The vertical singlet–triplet gap of difluorocarbene, by partitioning

Difluorocarbene, CF₂, lies in the yz plane, with z pointing from C along the bisector of its two equal bonds. It has C–F = 1.30 Å and ∠FCF = 105°. Ĥ is the Coulomb Hamiltonian of 14 electrons (10 more are frozen) in 10 orbitals: 4a₁² 3b₂² 5a₁² 1b₁² 1a₂² 4b₂² 6a₁² of Hartree–Fock (RHF) in cc-pVDZ, and the 3 virtual combinations closest to the STO-3G space. Its rounded integrals define a finite-basis problem, not the continuum one. Energies are in mEh, with totals counted from E(RHF) = −236.673 Eh. The Fock levels are 4a₁ −961 (76% on F), 3b₂ −823 (82% on F), 5a₁ −795 (85% on F), 1b₁ −774 (84% on F), 1a₂ −693 (100% on F), 4b₂ −679 (100% on F), 6a₁ −472 (77% on C), 2b₁ 153 (84% on C), 5b₂ 521 (71% on C) and 7a₁ 574 (64% on C). Percentages are uncertified weights of orbitals on sets of like atoms and, below, of vectors in excitations i → a of the RHF determinant (only the largest are listed). The active orbitals are then relaxed to minimize the mean energy of the two states below (CASSCF), and keep their names.

Bound G = E(triplet) − E(singlet) between the lowest states of each spin in these orbitals (labels in C₂v), from growing sets of perturbatively selected configurations. Bounds are rounded outwards. Widths are taken from the printed bounds; other table entries, intermediate steps and diagnostics use unrounded values.

As an exception, the bounds on G come from the printed bounds on the two energies. The Ritz bound U is rounded up.

Each set starts from the heaviest configuration in its spin's lowest state, as found by an untimed diagonalization. The kept configurations give a Ritz bound U, with residual r. Replacing Ĥ's block among the others by anything smaller gives a lower bound, as a small Schur complement. Two choices are a flat floor q, and a scaled diagonal U + κ(D − U), with D each configuration's mean energy. The best q and κ are found from that whole block, and proved by Cholesky factorizations. For small r, the scaled bound is usually about U − e₂/κ, where e₂ = Σr²/(D − U) is the second-order correction.

The singlet (1294 ¹A₁ states) starts from RHF's occupations. Its largest second-order terms are 10.4 (6a₁² → 2b₁²), 8.51 (3b₂ 1b₁ → 2b₁ 5b₂) and 8.06 (4a₁ 3b₂ → 5b₂ 7a₁). With a residual norm of 409.66 and q = 317, the flat bound is 159.77 − √(157.23² + 409.66²) ≈ −279.1.
kept | ms | U | ‖r‖ | q | flat bound | e₂ | κ | scaled bound | state that limits κ
1 | 490 | 2.6 | 410 | 317 | −279.1 | 94.8 | 0.50 | −153.3 | 53% 1b₁ → 2b₁
6 | 460 | −18.1 | 368 | 442 | −223.1 | 67.0 | 0.52 | −133.7 | 42% 1b₁ → 2b₁
24 | 460 | −56.4 | 236 | 478 | −161.6 | 25.3 | 0.56 | −102.3 | 37% 4b₂² → 2b₁²
86 | 470 | −77.8 | 121 | 833 | −101.5 | 4.64 | 0.56 | −87.7 | 33% 4b₂² → 2b₁²
240 | 520 | −81.3 | 56.6 | 1005 | −84.7 | 0.856 | 0.63 | −82.8 | 39% 4b₂² → 2b₁²
582 | 1100 | −82.147 | 16.7 | 1881 | −82.314 | 0.0599 | 0.73 | −82.237 | 28% 3b₂ 4b₂² → 2b₁² 5b₂
With 240 kept, the scaled bound is 0.60 under the uncertified −82.203, and the flat one 2.5. Plain U − e₂ is no bound: with 24 kept it gives −81.7, above that −82.203.

The triplet (1748 ³B₁ states) starts from 6a₁ → 2b₁. Its largest second-order terms are 8.39 (4a₁ 3b₂ 6a₁ → 2b₁ 5b₂ 7a₁), 5.80 (5a₁ → 2b₁) and 5.04 (3b₂² 6a₁ → 2b₁ 5b₂²). With a residual norm of 386.17 and q = 375, the flat bound is 228.48 − √(146.52² + 386.17²) ≈ −184.6.
kept | ms | U | ‖r‖ | q | flat bound | e₂ | κ | scaled bound | state that limits κ
1 | 1500 | 82.0 | 386 | 375 | −184.6 | 82.2 | 0.48 | −60.9 | 73% 5a₁ → 2b₁
12 | 1300 | 65.7 | 342 | 551 | −121.4 | 57.6 | 0.54 | −37.5 | 35% 1a₂ 4b₂ → 2b₁²
30 | 1200 | 43.3 | 255 | 780 | −39.0 | 30.8 | 0.56 | −11.7 | 41% 1a₂ 4b₂ → 2b₁²
106 | 1400 | 18.1 | 127 | 793 | −10.6 | 5.59 | 0.63 | 8.3 | 50% 1a₂ 4b₂ → 2b₁²
314 | 1300 | 13.7 | 63.2 | 873 | 7.7 | 1.12 | 0.68 | 11.8 | 21% 1a₂ 4b₂² → 2b₁² 5b₂
794 | 2300 | 12.647 | 13.8 | 928 | 12.362 | 0.0438 | 0.73 | 12.582 | 25% 1a₂² 4b₂ → 2b₁ 5b₂ 7a₁
With 314 kept, the scaled bound is 0.80 under the uncertified 12.604, and the flat one 4.9. Ignoring the signs outside the kept 314, as Gershgorin's discs do, would cut κ from 0.68 to −0.46.

Factorizations show that no other symmetry of either spin in this space falls below its bound. Row by row, with the better lower bound, G lies in [−63.5, 235.3], [−19.4, 199.4], [44.7, 145.6], [86.1, 105.8], [93.1, 96.5] and [94.729, 94.884]. The last is [2.5777, 2.5820] eV, with a width of 0.16% of the uncertified |G| = 94.81 mEh. In this space the singlet is lower, as row 3 is the first to show.

Varying ∠FCF, with new orbitals and about 45% kept:
∠FCF | singlet | energy | triplet | energy | G
90° | ¹A₁, 94% RHF's occupations | [−56.917, −56.841] | ³B₁, 96% 6a₁ → 2b₁ | [60.267, 60.327] | [117.108, 117.244]
105° | ¹A₁, 94% RHF's occupations | [−82.237, −82.147] | ³B₁, 96% 6a₁ → 2b₁ | [12.582, 12.647] | [94.729, 94.884]
110° | ¹A₁, 94% RHF's occupations | [−80.360, −80.264] | ³B₁, 96% 6a₁ → 2b₁ | [5.799, 5.869] | [86.063, 86.229]
130° | ¹A₁, 93% RHF's occupations | [−40.33, −40.21] | ³B₁, 96% 6a₁ → 2b₁ | [5.589, 5.676] | [45.799, 46.006]
150° | ¹A₁, 89% RHF's occupations | [37.66, 37.82] | ³B₁, 96% 6a₁ → 2b₁ | [35.737, 35.831] | [−2.083, −1.829]
170° | ¹A₁, 41% RHF's occupations | [132.98, 133.28] | ³B₁, 81% 6a₁ → 2b₁ | [89.61, 89.76] | [−43.67, −43.22]

So G falls at each step from 90° to 170°, and it has opposite signs at 130° and 150°.